Bounds on the charge gap of the complete graph on 5 sites in the Hubbard model

The five sites have one orbital each, and the 10 bonds are 1–2–3–4–5, 1–3, 1–4, 1–5, 2–4, 2–5 and 3–5. The Hamiltonian is H = −t Σ hᵢⱼ + U Σ nᵢ↑nᵢ↓, where hᵢⱼ = Σσ (c†ᵢσ cⱼσ + h.c.) hops along a bond. Here t = 1 and U = 3, so energies are in units of t.

E(N) is the lowest energy of this finite lattice model with N electrons and any spin. We bound Δ = E(6) + E(4) − 2E(5).

Bounds are rounded outwards (lower ones down, upper ones up, after a tiny safety margin that can shift even round values). Differences and percentages come from the printed numbers.

The one-electron levels are −4 and 1 (four times), so five free electrons leave an open shell, with three in the four orbitals at 1.

energy | N = 4 | N = 5 | N = 6 | second difference
free electrons | −6.000 | −5.000 | −4.000 | 0.000
least interaction energy | 0 | 0 | 3 | 3
best determinant found (upper bounds) | −4.438 | −2.980 | −0.999 | 0.523
numerical eigenvector (upper bounds) | −4.687 | −3.176 | −0.999 | 0.666

The numerical eigenvectors have spins 0, 1/2 and 2. To prove Δ > 0, lower bounds on E(4) and E(6) must add up to more than 2×(−3.176) = −6.352. For each N we minimize ⟨H⟩ over moments for which ⟨A†B⟩ is a positive semidefinite matrix and ⟨A†(Σnᵢ − N)⟩ = 0, averaging over the 120 permutations of the sites that preserve H, and verify the dual solution in interval arithmetic. For N = 5 every multiplet has a member with total Sᶻ = ½, so that is fixed too. At odd N, operators that lead to an impossible sector are set to annihilate the state. Rung 0 draws A and B from 1, cᵢσ, nᵢ, nᵢ↑nᵢ↓, cᵢ↑cᵢ↓ and the spins Sᵢ, and each later rung adds a family, all together with adjoints, spin-rotated images and i ↔ j.

rung | added | most moments | seconds | E(4) ≥ | E(5) ≥ | E(6) ≥ | Δ ≥ | Δ ≤
0 | – | 13 | 0.1 | −6.001 | −5.001 | −1.001 | −0.650 | 4.316
1 | nᵢ↓cᵢ↑ on the 5 sites | 17 | 0.1 | −5.441 | −3.964 | −1.001 | −0.090 | 2.242
2 | Sᶻᵢcⱼ↑ + S⁻ᵢcⱼ↓ on the 10 bonds | 28 | 0.2 | −4.759 | −3.227 | −1.001 | 0.592 | 0.768
3 | c†ⱼ↓cᵢ↑cᵢ↓ on the 10 bonds | 38 | 0.3 | −4.758 | −3.226 | −1.001 | 0.593 | 0.766
4 | c†ᵢσ cⱼσ′ and cᵢσ cⱼσ′ on the 10 bonds | 40 | 0.4 | −4.690 | −3.182 | −1.001 | 0.661 | 0.678
5 | nᵢcⱼ↑ on the 10 bonds | 49 | 0.5 | −4.690 | −3.182 | −1.001 | 0.661 | 0.678
6 | the spin-½ parts of c†cc, one factor per site, on the 10 connected triples | 54 | 1.2 | −4.688 | −3.179 | −1.001 | 0.663 | 0.672

Rung 2 is the first to prove Δ > 0. By the last, five electrons are favoured over both 4 and 6 for every chemical potential between −3.176 + 4.688 = 1.512 and −1.001 + 3.176 = 2.175. Rung 2 shows that the determinants' 0.523 is too low. The last brackets on the three energies are 0.001, 0.003 and 0.002 wide, which makes that on Δ 0.009 wide, or 1.4% of the trial states' |Δ|.

Rung 6 gives these bounds when it is told less about the sector.

rung 6 with | E(4) ≥ | E(5) ≥ | E(6) ≥ | Δ ≥ | Δ ≤
no condition on Sᶻ | −4.688 | −3.231 | −1.001 | 0.663 | 0.776
only ⟨Σnᵢ⟩ = N | −4.688 | −3.231 | −1.001 | 0.663 | 0.776

These are some of the last rung's uncertified moments, with the symmetry-averaged trial states' in brackets.

moment | N = 4 | N = 5 | N = 6
⟨n₁⟩ | 0.800 (0.800) | 1.000 (1.000) | 1.200 (1.200)
Σ⟨nᵢ↑nᵢ↓⟩ | 0.315 (0.316) | 0.446 (0.446) | 1.000 (1.000)

Around other electron numbers, rung 6 gives:

N | E(N) ≥ | E(N) ≤ | Δ ≥ | trial Δ | Δ ≤
2 | −7.521 | −7.520 | – | – | –
3 | −6.080 | −6.079 | −0.051 | −0.049 | −0.047
4 | −4.688 | −4.687 | 0.115 | 0.119 | 0.121
5 | −3.179 | −3.176 | 0.663 | 0.666 | 0.672
6 | −1.001 | −0.999 | 1.818 | 1.823 | 1.827
7 | 2.999 | 3.001 | −0.004 | 0.000 | 0.004
8 | 6.999 | 7.001 | – | – | –